Beyond T2 with three-electron density matrices: nitrosoallene (C₃H₃NO), (8e, 7o)

The model geometry is Cs, with these bond lengths in Å: C1–C2 1.29; C2–C3 1.32; C3–N 1.39; N–O 1.22; C1–H1, C1–H2 1.08; C3–H3 1.09. Angles: C1–C2–C3 180°, N–C3–C2 119°, O–N–C3 116°, H3–C3–C2 121°, H1–C1–C2 122°. Dihedrals: N–C3–C1–H1 −90°, O–N–C3–C2 180°, H3–C3–C1–H1 90°. H is the Coulomb Hamiltonian of 8 electrons in the 7 natural orbitals of a ¹A′ CASSCF/cc-pVDZ solution, with 14 inner orbitals (13 a′, 1 a″) kept full. This finite model is defined by its integrals in double precision, and its lower bounds say nothing about the continuum.

Orbitals (Cs labels; main atomic weights):
1 (a′): mixed; N 2s 38%, O 2s 25%, N 2p 18%
2 (a″): π(C2–C3, C3–N); C3 2p 46%, C2 2p 28%
3 (a′): π(C1–C2); C1 2p 51%, C2 2p 48%
4 (a″): π(N–O); O 2p 52%, N 2p 24%
5 (a″): π*(N–O); N 2p 39%, O 2p 37%
6 (a′): π*(C1–C2); C1 2p 49%, C2 2p 48%
7 (a″): π*(C2–C3, C3–N); C3 2p 43%, C2 2p 34%

The determinant Φ with occupations |2222000⟩ lies at −244.5157 hartree. E is H's lowest singlet eigenvalue, in millihartree (mEh) from there, and −E will be called the correlation energy. How much of the gap that the two-electron conditions leave do the four three-electron conditions close, and which of them matter?

Energy bounds are rounded outwards (lower ones down, upper ones up). The gaps and percentages that follow come from the printed numbers, except the last sentence's shares, which are rounded to add up to 100%.

⟨H⟩ is linear in the one- and two-electron density matrices (the moments), so its minimum under conditions that every state obeys is a lower bound, here certified in interval arithmetic. The minimizing moments are called the optimum. With annihilators a, occupations n = a†a and their total N, ⟨B†B⟩ ≥ 0 for any linear combination B of monomials aa (D), a†a† (Q) or a†a (G). For aaa (T1) or a†aa (T2), the three-electron terms cancel in ⟨B†B + BB†⟩ ≥ 0. The moments are spin-invariant, and obey the sum rules ⟨X(N − 8)⟩ = ⟨XS_z⟩ = 0 for X = 1 or a†a.

Full CI (254 ¹A′ functions) gives a state Ψ with the leading weights |2222000⟩ 0.867, |2220200⟩ 0.045, |2202020⟩ 0.033, |2121101⟩ 0.021, |2022002⟩ 0.0099, |2022200⟩ 0.0037. Ψ proves E ≤ −106.6449 and is numerically exact, so a lower bound's gap to that is its own slack. With two-electron moments alone:
conditions | E ≥ | gap | gap over −E | seconds
DQG | −111.10 | 4.4551 | 4.2% | 0.1
DQG+T1 | −107.775 | 1.1301 | 1.1% | 0.3
DQG+T1+T2 | −106.7317 | 0.0868 | 0.081% | 1.8

T1 and T2 each ask only that a sum of two squares be positive. With three-electron moments as further unknowns, each square can be held positive alone: ⟨B†B⟩ ≥ 0 for B of type aaa (D3) and a†a†a† (Q3), which add up to T1, and a†aa (E3) and a†a†a (F3), which add up to T2. The sum rules, now also with X = a†a†aa, tie the 56 electron triples to the 28 pairs. The unknowns grow from 353 to 3,871, and the new conditions are matrices of these sizes, by spatial symmetry.
operators | a′ | a″
D3, Q3, spin 1/2 | 56 | 56
D3, Q3, spin 3/2 | 19 | 16
E3, F3, spin 1/2 | 171 | 172
E3, F3, spin 3/2 | 75 | 72

Each line below adds some of them to DQG+T1+T2. An eigenvalue is the least value of a condition's mean square over B with coefficients of norm 1, and the last column has those below −10⁻⁵ of the conditions left out, at the optimum found. That optimum is uncertified. Its three-electron moments do not enter ⟨H⟩ and need not be unique, so one violated inequality can sometimes be mended at no cost, even where the whole condition cannot.
added | E ≥ | gap over −E | share of the DQG+T1+T2 gap closed | seconds | eigenvalues
D3 and Q3 | −106.7305 | 0.080% | 1.4% | 38 | E3 −0.0036, F3 −0.0037
E3 | −106.6820 | 0.035% | 57% | 42 | Q3 −0.00051, F3 −0.00079
F3 | −106.6644 | 0.018% | 78% | 39 | D3 −0.00024, E3 −0.00034
E3 and F3 | −106.6509 | 0.0056% | 93% | 48 | –
all four | −106.6504 | 0.0052% | 94% | 51 | –

With D3 and Q3, the optimum violates F3, for example on orbitals 2 [π(C2–C3, C3–N)], 3 [π(C1–C2)] and 6 [π*(C1–C2)]. Take B₁ = a†₂↑a†₆↑a₃↓ and B₂ = a†₂↑a†₃↑a₆↓.
rounded mean of | Ψ | optimum
B₁†B₁ = (1−n₂↑)n₃↓(1−n₆↑) = n₃↓ − n₂↑n₃↓ − n₃↓n₆↑ + n₂↑n₃↓n₆↑ | 0.03040 | 0.03041
B₂†B₂ = (1−n₂↑)(1−n₃↑)n₆↓ | 0.00121 | 0.00105
B₁†B₂ = −(1−n₂↑)a†₃↑a†₃↓a₆↓a₆↑ | 0.00606 | 0.00598
In the last column the cross term's size exceeds the Cauchy–Schwarz limit √(0.03041×0.00105) = 0.00565. For B = B₁ − 5B₂, ⟨B†B⟩ = 0.03041 + 25×0.00105 − 10×0.00598 = −0.00314, against 0.00005 in Ψ. T2 lets this pass, because the optimum's ⟨BB†⟩ is about 21, which makes up for it. Imposing this 2×2 block alone gains next to nothing.

With E3, the optimum violates F3, for example on orbitals 1 [mixed], 3 [π(C1–C2)] and 4 [π(N–O)]. Take B₁ = a†₁↑a†₃↑a₄↓ and B₂ = a†₁↑a†₄↑a₃↓.
rounded mean of | Ψ | optimum
B₁†B₁ = (1−n₁↑)(1−n₃↑)n₄↓ = n₄↓ − n₁↑n₄↓ − n₃↑n₄↓ + n₁↑n₃↑n₄↓ | 0.00009 | 0.00006
B₂†B₂ = (1−n₁↑)n₃↓(1−n₄↑) | 0.00003 | 0.00003
B₁†B₂ = −(1−n₁↑)a†₄↑a†₄↓a₃↓a₃↑ | 0.00000 | −0.00018
In the last column the cross term's size exceeds the Cauchy–Schwarz limit √(0.00006×0.00003) = 0.00004. For B = B₁ + B₂, ⟨B†B⟩ = 0.00006 + 0.00003 − 2×0.00018 = −0.00027, against 0.00012 in Ψ. T2 lets this pass, because the optimum's ⟨BB†⟩ is about 0.096, which makes up for it. Imposing this 2×2 block alone gains next to nothing.

With F3, the optimum violates E3, for example on orbitals 3 [π(C1–C2)], 5 [π*(N–O)], 6 [π*(C1–C2)] and 7 [π*(C2–C3, C3–N)]. Take B₁ = a†₅↓a₃↓a₃↑, B₂ = a†₅↓a₆↓a₆↑ and B₃ = a†₅↓a₇↓a₇↑.
rounded mean of | Ψ | optimum
B₁†B₁ = n₃↑n₃↓(1−n₅↓) = n₃↑n₃↓ − n₃↑n₃↓n₅↓ | 0.894676 | 0.894622
B₂†B₂ = (1−n₅↓)n₆↑n₆↓ | 0.034180 | 0.034173
B₃†B₃ = (1−n₅↓)n₇↑n₇↓ | 0.015706 | 0.015714
B₁†B₂ = (1−n₅↓)a†₃↑a†₃↓a₆↓a₆↑ | −0.174792 | −0.174813
B₁†B₃ = (1−n₅↓)a†₃↑a†₃↓a₇↓a₇↑ | −0.003699 | −0.003671
B₂†B₃ = (1−n₅↓)a†₆↑a†₆↓a₇↓a₇↑ | 0.001279 | 0.001506
For B = 5B₁ + 26B₂ − B₃, the last column gives ⟨B†B⟩ = 25×0.894622 + 676×0.034173 + 0.015714 − 260×0.174813 + 10×0.003671 − 52×0.001506 = −0.010770, against 0.012848 in Ψ. T2 lets this pass, because the optimum's ⟨BB†⟩ is about 41, which makes up for it. Imposing this 3×3 block alone gains next to nothing.

The optima can be compared with Ψ. In this selection, n with no arrow counts both spins, and S is an orbital's spin.
rounded mean of | Ψ | all four | DQG+T1+T2 | DQG
n₁ | 1.995 | 1.995 | 1.995 | 1.994
n₂ | 1.935 | 1.935 | 1.935 | 1.932
n₃ | 1.924 | 1.924 | 1.924 | 1.920
n₄ | 1.868 | 1.868 | 1.868 | 1.863
n₅ | 0.139 | 0.139 | 0.139 | 0.144
n₆ | 0.076 | 0.076 | 0.076 | 0.079
n₇ | 0.062 | 0.062 | 0.063 | 0.067
a†₅↑a†₅↓a₄↓a₄↑ | −0.210 | −0.210 | −0.210 | −0.216
a†₆↑a†₆↓a₃↓a₃↑ | −0.188 | −0.188 | −0.188 | −0.190
a†₇↑a†₇↓a₂↓a₂↑ | −0.105 | −0.105 | −0.105 | −0.130
S₅·S₇ | −0.018 | −0.018 | −0.018 | −0.012
S₂·S₄ | −0.018 | −0.018 | −0.018 | −0.012

So −106.6504 ≤ E ≤ −106.6449. The three-electron conditions divide the gap by about 0.0868/0.0055 = 16, for 28 times the run time. What is left is the sum of the certificate's squares in Ψ. In the one found, before rounding, F3 holds 51%, E3 holds 43% and Q3 holds 6%.